The first electron miniband of an InGaAs-based superlattice with seven layers in 29.2 nm

At zero in-plane momentum, an electron's envelope u(z) has H = −(d/dz) p (d/dz) + V, with p = (38.1/m) meV nm² for a relative mass m. These model layers repeat without end:

layer | material | d (nm) | V (meV) | m
1 | In0.52Al0.48As | 1.5 | 520 | 0.075
2 | In0.53Ga0.47As | 7 | 0 | 0.043
3 | InP | 1.2 | 240 | 0.08
4 | In0.52Al0.48As | 2 | 520 | 0.075
5 | In0.53Ga0.47As | 7 | 0 | 0.043
6 | In0.52Al0.48As | 2.5 | 520 | 0.075
7 | In0.53Ga0.47As | 8 | 0 | 0.043

Enclose miniband 1 for all Bloch vectors, in meV.

All bounds are rounded outwards (lower ones down, upper ones up). Widths, gaps and percentages come from the printed bounds.

A free (Neumann) cut lets u jump, so it can only lower the levels. A hard (Dirichlet) one forces u = 0, and can only raise them. Neither leaves any dependence on the Bloch vector. Cutting all seven interfaces leaves boxes with levels V + p(jπ/d)², from j = 0 if free and j = 1 if hard. Here p ≈ 508.0, 886.0, 476.25, 508.0, 886.0, 508.0, 886.0 and pπ²/d² ≈ 2228, 178.5, 3264, 1253, 178.5, 802.2, 136.6. Rounded outwards, the free levels start 0, 0 and the hard ones 137, 179.

Cutting through the middles of layers 1, 4 and 6 leaves three wells.

between layers | lowest free levels ≥ | lowest hard levels ≤
1 and 4 | 60.54 | 82.27
4 and 6 | 69.80 | 92.27
6 and 1 | 55.47, 232.83 | 78.83, 321.32

Sorted, these put miniband 1 in [55.47, 78.83] and miniband 2 above 60.54, which doesn't separate them.

Each level is certified by a count. A layer's solution with end values u and w gives ⟨H − E⟩ = a(u² + w²) − 2buw, where q = √(|E − V|/p), a = pq cot qd and b = pq/sin qd (hyperbolic if E < V). Adding these forms gives an exact Schur complement, a cyclic matrix in which neighbouring interfaces couple by −b (the last by +b if u is antiperiodic). So the levels below E number Σ ⌊qd/π⌋, over layers with E > V, plus that matrix's negative pivots (Wittrick–Williams).

By Floquet theory the bottom of miniband 1 is the first periodic level. At E = 58.89, with p and q unrounded in the later columns:

layer | E − V | q | qd | a | b
1 | −461.11 | 0.9527 | 1.429 | 542.903 | 245.966
2 | 58.89 | 0.2578 | 1.805 | −54.412 | 234.819
3 | −181.11 | 0.6167 | 0.740 | 466.805 | 362.841
4 | −461.11 | 0.9527 | 1.905 | 505.891 | 147.248
5 | 58.89 | 0.2578 | 1.805 | −54.412 | 234.819
6 | −461.11 | 0.9527 | 2.382 | 492.320 | 90.193
7 | 58.89 | 0.2578 | 2.062 | −122.325 | 259.119

From the interface before layer 1, the diagonal is 420.578, 488.491, 412.393, 972.696, 451.479, 437.908, 369.995 and the corner entry −259.119. These rounded entries have pivots 421, 345, 252, 451, 403, 301, 0.29, of the same signs as the exact ones, so the count is 0 + 0 = 0 and the bottom is above 58.89.

The top of miniband 1 is the first antiperiodic level. At E = 59.64:

layer | E − V | q | qd | a | b
1 | −460.36 | 0.9520 | 1.428 | 542.606 | 246.087
2 | 59.64 | 0.2594 | 1.816 | −57.548 | 236.972
3 | −180.36 | 0.6154 | 0.738 | 466.525 | 362.973
4 | −460.36 | 0.9520 | 1.904 | 505.549 | 147.367
5 | 59.64 | 0.2594 | 1.816 | −57.548 | 236.972
6 | −460.36 | 0.9520 | 2.380 | 491.952 | 90.297
7 | 59.64 | 0.2594 | 2.076 | −127.002 | 262.628

From the interface before layer 1, the diagonal is 415.604, 485.058, 408.977, 972.074, 448.001, 434.404, 364.950 and the corner entry 262.628. These rounded entries have pivots 416, 339, 243, 431, 398, 293, −0.41, of the same signs as the exact ones, so the count is 0 + 1 = 1 and the top is below 59.64.

Bisecting on the same count gives the levels for each choice of cut:

cut at | bottom ≥ | top ≤ | excess over the last row's width | time
every interface | 0 | 137 | 1.8×10⁴% | –
every barrier | 55.47 | 78.83 | 3070% | 0.2 s
middle of layer 1 only | 57.6 | 72.5 | 1922% | 0.1 s on average
middle of layer 2 only | 58.30 | 65.18 | 834% | –
middle of layer 3 only | 46.2 | 62.5 | 2112% | –
middle of layer 4 only | 58.83 | 59.87 | 41% | –
middle of layer 5 only | 58.862 | 59.670 | 9.6% | –
middle of layer 6 only | 57.74 | 61.14 | 361% | –
middle of layer 7 only | 56.1 | 69.3 | 1691% | –
no cut | 58.895 | 59.632 | – | 87 ms

The free cut in layer 1 loses about 1.3 at the bottom. Adding γu² just after it and subtracting γu² just before it changes nothing in the uncut crystal, but makes the bound 58.405 at γ = −22, 58.895 at γ = −44 and 56.844 at γ = −89 meV nm. These γ are chosen from the uncut crystal's edge state, as about half, once and twice its p(du/dz)/u ≈ −44.4 there.

With no cut, the bottom is also at most 58.896 and the top at least 59.631, so the width lies in [0.735, 0.737]. Miniband 2 starts in [73.787, 73.788], so the gap above lies in [14.155, 14.157].